Charge transfer with six strictly correlated electrons on 6 sites of a square lattice

A finite lattice model has six electrons, at most two per site. The sites are A (1,0), B (2,0), C (0,1), D (1,1), E (2,1), F (1,2):

    A B
  C D E
    F

The gate-screened pair energy 120(1/r − 1/√(r² + 36)) is rounded to w = 100, 65, 41, 35 at squared distances r² = 1, 2, 4, 5. A pair on one site has w = 150. For 0 ≤ x ≤ 1 the mean occupations are ρ = A 1.6 − x, B 0.8, C 0.2 + x, D 2 − x, E 1.1, F 0.3 + x. A plan is a mixture of configurations (lists of occupied sites) with these means, and V(x) is the least mean repulsion of any plan.

The pair energies are
    A   B   C   D   E   F
A 150 100  65 100  65  41
B     150  35  65 100  35
C         150 100  41  65
D             150 100 100
E                 150  65
F                     150

Lower bounds. For a potential u on the sites, let c be the least of repulsion minus summed u over the 141 configurations. Averaging over a plan gives V(x) ≥ c + Σ u_i ρ_i(x), a line of slope u_C + u_F − u_A − u_D. Each u below is optimal at the stated x, and a configuration that attains c is in brackets.
1. At x = 0, u = (174, 83, 0, 238, 133, 0) has c = 1460 − 1040 = 420 (AABDDE) and Σuρ = 967.1 − 412x, so V ≥ 1387.1 − 412x.
2. At x = 1, u = (51, 0, 71, 195, 72, 86) has c = 1077 − 475 = 602 (ABCDEF) and Σuρ = 590.8 − 89x, so V ≥ 1192.8 − 89x.
3. Lines 1 and 2 cross at x ≈ 0.60, where u = (71, 0, 6, 215, 86, 6) has c = 1286 − 593 = 693 (ABCDDE) and Σuρ = 641.2 − 274x, so V ≥ 1334.2 − 274x.
4. Lines 1 and 3 cross at x ≈ 0.38, where u = (150, 64, 0, 209, 95, 0) has c = 1227 − 668 = 559 (AABDEF) and Σuρ = 813.7 − 359x, so V ≥ 1372.7 − 359x.
5. Lines 2 and 3 cross at x ≈ 0.76, where u = (71, 0, 10, 215, 86, 86) has c = 1224 − 615 = 609 (AADEFF) and Σuρ = 666 − 190x, so V ≥ 1275 − 190x.
6. Lines 1 and 4 cross at x ≈ 0.27, where u = (164, 73, 0, 223, 118, 0) has c = 1227 − 742 = 485 (AABDEF) and Σuρ = 896.6 − 387x, so V ≥ 1381.6 − 387x.
7. Lines 3 and 4 cross at x ≈ 0.45, where u = (95, 9, 0, 209, 95, 0) has c = 1163 − 494 = 669 (AACDEF) and Σuρ = 681.7 − 304x, so V ≥ 1350.7 − 304x.
8. Lines 3 and 5 cross at x ≈ 0.70, where u = (71, 0, 6, 215, 86, 82) has c = 1224 − 607 = 617 (AADEFF) and Σuρ = 664 − 198x, so V ≥ 1281 − 198x.
9. Lines 2 and 5 cross at x ≈ 0.81, where u = (56, 0, 62, 200, 86, 86) has c = 1077 − 490 = 587 (ABCDEF) and Σuρ = 622.4 − 108x, so V ≥ 1209.4 − 108x.
10. Lines 1 and 6 cross at x = 0.22, where u = (174, 83, 0, 233, 128, 0) has c = 1460 − 1025 = 435 (AABDDE) and Σuρ = 951.6 − 407x, so V ≥ 1386.6 − 407x.
11. Lines 4 and 6 cross at x ≈ 0.32, where u = (155, 64, 0, 214, 100, 0) has c = 1227 − 688 = 539 (AABDEF) and Σuρ = 837.2 − 369x, so V ≥ 1376.2 − 369x.
12. Lines 3 and 7 cross at x = 0.55, where u = (86, 0, 6, 215, 86, 6) has c = 1163 − 485 = 678 (AACDEF) and Σuρ = 665.2 − 289x, so V ≥ 1343.2 − 289x.
13. Lines 2 and 9 cross at x ≈ 0.87, where u = (51, 0, 62, 195, 81, 86) has c = 1077 − 475 = 602 (ABCDEF) and Σuρ = 598.9 − 98x, so V ≥ 1200.9 − 98x.

Upper bounds. At both ends, and wherever the highest line changes, a plan attains it:
x = 0: 0.4 AABDDE + 0.2 ABCDDE + 0.2 ABDDEF + 0.1 AADDEE + 0.1 AADDEF costs 0.4·1460 + 0.2·1286 + 0.2·1286 + 0.1·1510 + 0.1·1377 = 1387.1.
Lines 1 and 10, x = 0.5/5 = 0.1: 0.3 AABDDE + 0.3 ABDDEF + 0.2 ABCDDE + 0.1 AACDEE + 0.1 AADDEF costs 0.3·1460 + 0.3·1286 + 0.2·1286 + 0.1·1272 + 0.1·1377 = 1345.9.
Lines 10 and 6, x = 5/20 = 0.25: 0.35 ABCDDE + 0.3 ABDDEF + 0.15 AABDEF + 0.1 AACDEE + 0.1 AADDEF costs 0.35·1286 + 0.3·1286 + 0.15·1227 + 0.1·1272 + 0.1·1377 = 1284.85.
Lines 6 and 11, x = 5.4/18 = 0.3: 0.4 ABCDDE + 0.3 ABDDEF + 0.1 AABDEF + 0.1 AACEEF + 0.1 AADDEF costs 0.4·1286 + 0.3·1286 + 0.1·1227 + 0.1·1049 + 0.1·1377 = 1265.5.
Lines 11 and 4, x = 3.5/10 = 0.35: 0.4 ABDDEF + 0.35 ABCDDE + 0.1 AACDEF + 0.1 AACEEF + 0.05 AABDEF costs 0.4·1286 + 0.35·1286 + 0.1·1163 + 0.1·1049 + 0.05·1227 = 1247.05.
Lines 4 and 7, x = 22/55 = 0.4: 0.4 ABDDEF + 0.3 ABCDDE + 0.1 AACDEF + 0.1 AACEEF + 0.1 ABCDEF costs 0.4·1286 + 0.3·1286 + 0.1·1163 + 0.1·1049 + 0.1·1077 = 1229.1.
Lines 7 and 12, x = 7.5/15 = 0.5: 0.3 ABCDEF + 0.3 ABDDEF + 0.2 ABCDDE + 0.1 AACDEF + 0.1 ACDEEF costs 0.3·1077 + 0.3·1286 + 0.2·1286 + 0.1·1163 + 0.1·1163 = 1198.7.
Lines 12 and 3, x = 9/15 = 0.6: 0.5 ABCDEF + 0.2 ABDDEF + 0.1 ABCDDE + 0.1 ACDDEF + 0.1 ACDEEF costs 0.5·1077 + 0.2·1286 + 0.1·1286 + 0.1·1292 + 0.1·1163 = 1169.8.
Lines 3 and 8, x = 53.2/76 = 0.7: 0.6 ABCDEF + 0.1 ABDDEF + 0.1 ACDDEF + 0.1 ACDEEF + 0.1 BCDDEF costs 0.6·1077 + 0.1·1286 + 0.1·1292 + 0.1·1163 + 0.1·1221 = 1142.4.
Lines 8 and 5, x = 6/8 = 0.75: 0.6 ABCDEF + 0.2 BCDDEF + 0.1 ACDEEF + 0.05 AADEFF + 0.05 ACDDEF costs 0.6·1077 + 0.2·1221 + 0.1·1163 + 0.05·1224 + 0.05·1292 = 1132.5.
Lines 5 and 9, x = 65.6/82 = 0.8: 0.6 ABCDEF + 0.2 BCDDEF + 0.1 ACDEEF + 0.1 ACDEFF costs 0.6·1077 + 0.2·1221 + 0.1·1163 + 0.1·1163 = 1123.
Lines 9 and 13, x = 8.5/10 = 0.85: 0.55 ABCDEF + 0.25 BCDDEF + 0.1 ACDEFF + 0.05 ACCEEF + 0.05 ACEEFF costs 0.55·1077 + 0.25·1221 + 0.1·1163 + 0.05·1025 + 0.05·1049 = 1117.6.
Lines 13 and 2, x = 8.1/9 = 0.9: 0.4 ABCDEF + 0.3 BCDDEF + 0.1 ABCEFF + 0.1 ACCEEF + 0.1 ACDEFF costs 0.4·1077 + 0.3·1221 + 0.1·968 + 0.1·1025 + 0.1·1163 = 1112.7.
x = 1: 0.3 BCDDEF + 0.2 ABCDEF + 0.2 ABCEFF + 0.1 ACCEEF + 0.1 ACDEFF + 0.1 BCCDEF costs 0.3·1221 + 0.2·1077 + 0.2·968 + 0.1·1025 + 0.1·1163 + 0.1·1097 = 1103.8.
Mixing neighbouring plans attains it in between, so V is exact throughout. Its greatest sag below its end-to-end chord is 47.32, and relative to that the largest gap was 64% with 2 lines, 13% with 3, 11% with 4, 6.2% with 5 or 6, 2.4% with 7 or 8, 1.6% with 9 to 11 and 0.50% with 12.

At a kink two potentials are optimal, so their difference stops a combination of counts n from fluctuating:
x | slope | in every optimal plan
0.1 | −412 → −407 | n(DE) = 3
0.25 | −407 → −387 | n(CF) = 1
0.3 | −387 → −369 | n(CF) − n(E) = 0
0.35 | −369 → −359 | n(BCF) = 2
0.4 | −359 → −304 | n(AB) = 2
0.5 | −304 → −289 | n(CDF) = 3
0.6 | −289 → −274 | n(A) = 1
0.7 | −274 → −198 | n(F) = 1
0.75 | −198 → −190 | n(CF) = 2
0.8 | −190 → −108 | 52n(C) − 15n(AD) = 22
0.85 | −108 → −98 | n(BCF) = 3
0.9 | −98 → −89 | n(C) − n(E) = 0
For any bias b between −190 and −108, V(x) − bx is least at x = 0.8.